Band minimum with Rashba spin–orbit coupling and a Zeeman term, in a rectangular lattice with plane group pg

A spin-½ particle in the infinite plane has H = p² + 1.5 p₁σy − 1.5 p₂σx + σz + V, where p₁ and p₂ are the components of −i∇ along ∇x and across it (on the side of ∇y), and

V = 0.8 C₁ + C₂ − 0.5 C₃
C₁ = sin x sin y
C₂ = sin x cos y
C₃ = sin 2x cos y

The coordinates are the phases bᵢ·r of the cell's reciprocal basis, so ∇² = ∂x² + 1.5∂y², with energies in units of ħ²b₁²/2m. Reciprocal vectors G = (h, j) have integer entries, and |G|² = h² + 1.5j². Bound its least energy E₁ over all Bloch vectors. Γ is the point k = 0.

Bounds are rounded outwards (lower ones down, upper ones up), and squared distances are rounded up. Percentages come from the printed numbers.

Term by term V ≥ −(0.8×1 + 1×1 + 0.5×1) = −2.3, and subdividing the cell proves V ≥ v = −1.48. First bound E₀, the least energy of p² + V, whose eigenfunction is positive and so fully symmetric.

function | t = p² | mean square
f₁ = 1 | 0 | 1
f₂ = cos x | 1 | 1/2
f₃ = sin x sin y | 2.5 | 1/4
f₄ = sin x cos y | 2.5 | 1/4
f₅ = cos 2x | 4 | 1/2
f₆ = sin 2x cos y | 5.5 | 1/4
f₇ = cos 2y | 6 | 1/2
f₈ = sin 2y | 6 | 1/2
f₉ = cos x cos 2y | 7 | 1/4
f₁₀ = cos 3x | 9 | 1/2
f₁₁ = cos 2x cos 2y | 10 | 1/4
f₁₂ = cos 2x sin 2y | 10 | 1/4
f₁₃ = cos 3x cos 2y | 15 | 1/4

C₁f₁ = f₃
C₂f₁ = f₄
C₃f₁ = f₆
Vf₁ = 0.8 f₃ + f₄ − 0.5 f₆
C₁f₄ = (1/4) f₈ − (1/4) f₁₂
C₂f₄ = (1/4) f₁ − (1/4) f₅ + (1/4) f₇ − (1/4) f₁₁
C₃f₄ = (1/4) f₂ + (1/4) f₉ − (1/4) f₁₀ − (1/4) f₁₃
Vf₄ = 0.25 f₁ − 0.125 f₂ − 0.25 f₅ + 0.25 f₇ + 0.2 f₈ − 0.125 f₉ + 0.125 f₁₀ − 0.25 f₁₁ − 0.2 f₁₂ + 0.125 f₁₃

Orthogonal to f₁ and f₄, p² + V ≥ t + v ≥ 1 − 1.48 = −0.48. So E = −0.495 is a lower bound if the Schur complement of p² + V − E on f₁ and f₄ is nonnegative. Each other function lowers that by at most the product of its couplings over t + v − E, which leaves [[a, b], [b, c]], with
a = 0.495 − 0.16/1.515 − 0.0625/4.515 ≥ 0.3755
c = 0.74875 − 0.0078125/0.015 − 0.03125/3.015 − 0.05125/5.015 − (1/256)/6.015 − 0.0078125/8.015 − 0.025625/9.015 − (1/256)/14.015 ≥ 0.2025
b = 0.25
As a > 0 and ac ≥ b², E₀ ≥ −0.495. From above, f₁ + u f₄ has energy (0.5 u + 0.625 u²)/(1 + 0.25 u²), and u = −0.39 gives E₀ ≤ −0.096. More functions give −0.173 ≤ E₀ ≤ −0.172.

Without V the least energy is min [p² − √(2.25 p² + 1)] = −145/144, so E₁ ≥ −2.49. Multiplying the minimizing spinor plane wave by that eigenfunction gives E₁ ≤ E₀ − 145/144 ≤ −1.17. Completing squares, H = (p₁ + 0.75σy)² + (p₂ − 0.75σx)² − 1.125 + 1σz + V. A gauge field, even a matrix one, can't bring the kinetic energy below that of the spinor's modulus, so this diamagnetic inequality gives E₁ ≥ E₀ − 1.125 − 1 ≥ −2.30. Or give a share s of p² to the spin terms and the rest to V, and add the two parts' least energies. These rows include the best of s = 0.1, 0.2, …, 0.9:

s | spin part ≥ | lattice part ≥ | E₁ ≥
0.4 | −1.59 | −0.29 | −1.88
0.6 | −1.21 | −0.40 | −1.61
0.8 | −1.06 | −0.64 | −1.70

V's symmetries, with the spin turned to match and time reversed for each reflection, leave 1/2 of the zone, a quadrilateral with corners X = (1/2, 0), X′ = (−1/2, 0), S = (1/2, 1/2) and S′ = (−1/2, 1/2). Keep 142 spinor waves, and use H ≥ p² − 1.5 |p| − 2.48 on the rest, with |p| ≥ |G| − max |k|, in a Schur complement at energy 0.7, to get a lower matrix. Cut the domain into cells, and let μ be the lower matrix's least eigenvalue at k, which is at most the lowest band there. For any point c, μ − |k − c|² is concave in k, so its least value at the corners bounds the whole cell. With rounded entries, eight triangles give E₁ ≥ −1.43:

corners | μ there | c | squared distance to c | least difference
(0, 0), X′, (0, 1/4) | −1.32, −1.34, −1.33 | (−0.26, 0.12) | 0.09, 0.08, 0.10 | −1.43
(0, 1/4), X′, (−1/2, 1/4) | −1.33, −1.34, −1.34 | (−0.26, 0.12) | 0.10, 0.08, 0.09 | −1.43
(0, 1/4), (−1/2, 1/4), S′ | −1.33, −1.34, −1.34 | (−0.26, 0.38) | 0.10, 0.09, 0.08 | −1.43
(0, 1/4), (0, 1/2), S′ | −1.33, −1.34, −1.34 | (−0.25, 0.39) | 0.10, 0.09, 0.09 | −1.43
(0, 1/4), S, (0, 1/2) | −1.33, −1.34, −1.34 | (0.25, 0.39) | 0.10, 0.09, 0.09 | −1.43
X, (0, 0), (0, 1/4) | −1.34, −1.32, −1.33 | (0.26, 0.12) | 0.08, 0.09, 0.10 | −1.43
X, (1/2, 1/4), (0, 1/4) | −1.34, −1.34, −1.33 | (0.26, 0.12) | 0.08, 0.09, 0.10 | −1.43
(1/2, 1/4), S, (0, 1/4) | −1.34, −1.34, −1.33 | (0.26, 0.38) | 0.09, 0.08, 0.10 | −1.43

Ritz's value at (31/64, 19/64), found by the bisection below, gives E₁ ≤ −1.337576. The slack is the distance to the best upper bound, as a share of E₀ − E₁ ≈ 1.17. Now bisect the worst cell repeatedly, each half keeping its parent's bound if that is better. Here the corner values and distances aren't rounded.

method | E₁ ≥ | slack | time
diamagnetic | −2.30 | 82% | –
sharing, s = 0.6 | −1.61 | 23% | –
two triangles | −1.68 | 29% | 42 ms
eight triangles | −1.416 | 6.7% | 0.2 s
30 triangles | −1.358 | 1.7% | 0.9 s
120 triangles | −1.3407 | 0.27% | 4.2 s
500 triangles | −1.337595 | 0.0016% | 17 s

So −1.337595 ≤ E₁ ≤ −1.337576. At Γ the band is at least −1.313, so the minimum isn't there. The spin terms gain between 1.15 and 1.16 times what they do without V. At other couplings:

spin–orbit terms times | E₀ − E₁ | without V | a near-best k
0.5 | [1.02, 1.03] | 1.00 | (0, 0)
1 | [1.16, 1.17] | 1.01 | (0.48, 0.30)
1.5 | [1.84, 1.85] | 1.46 | (0, 0)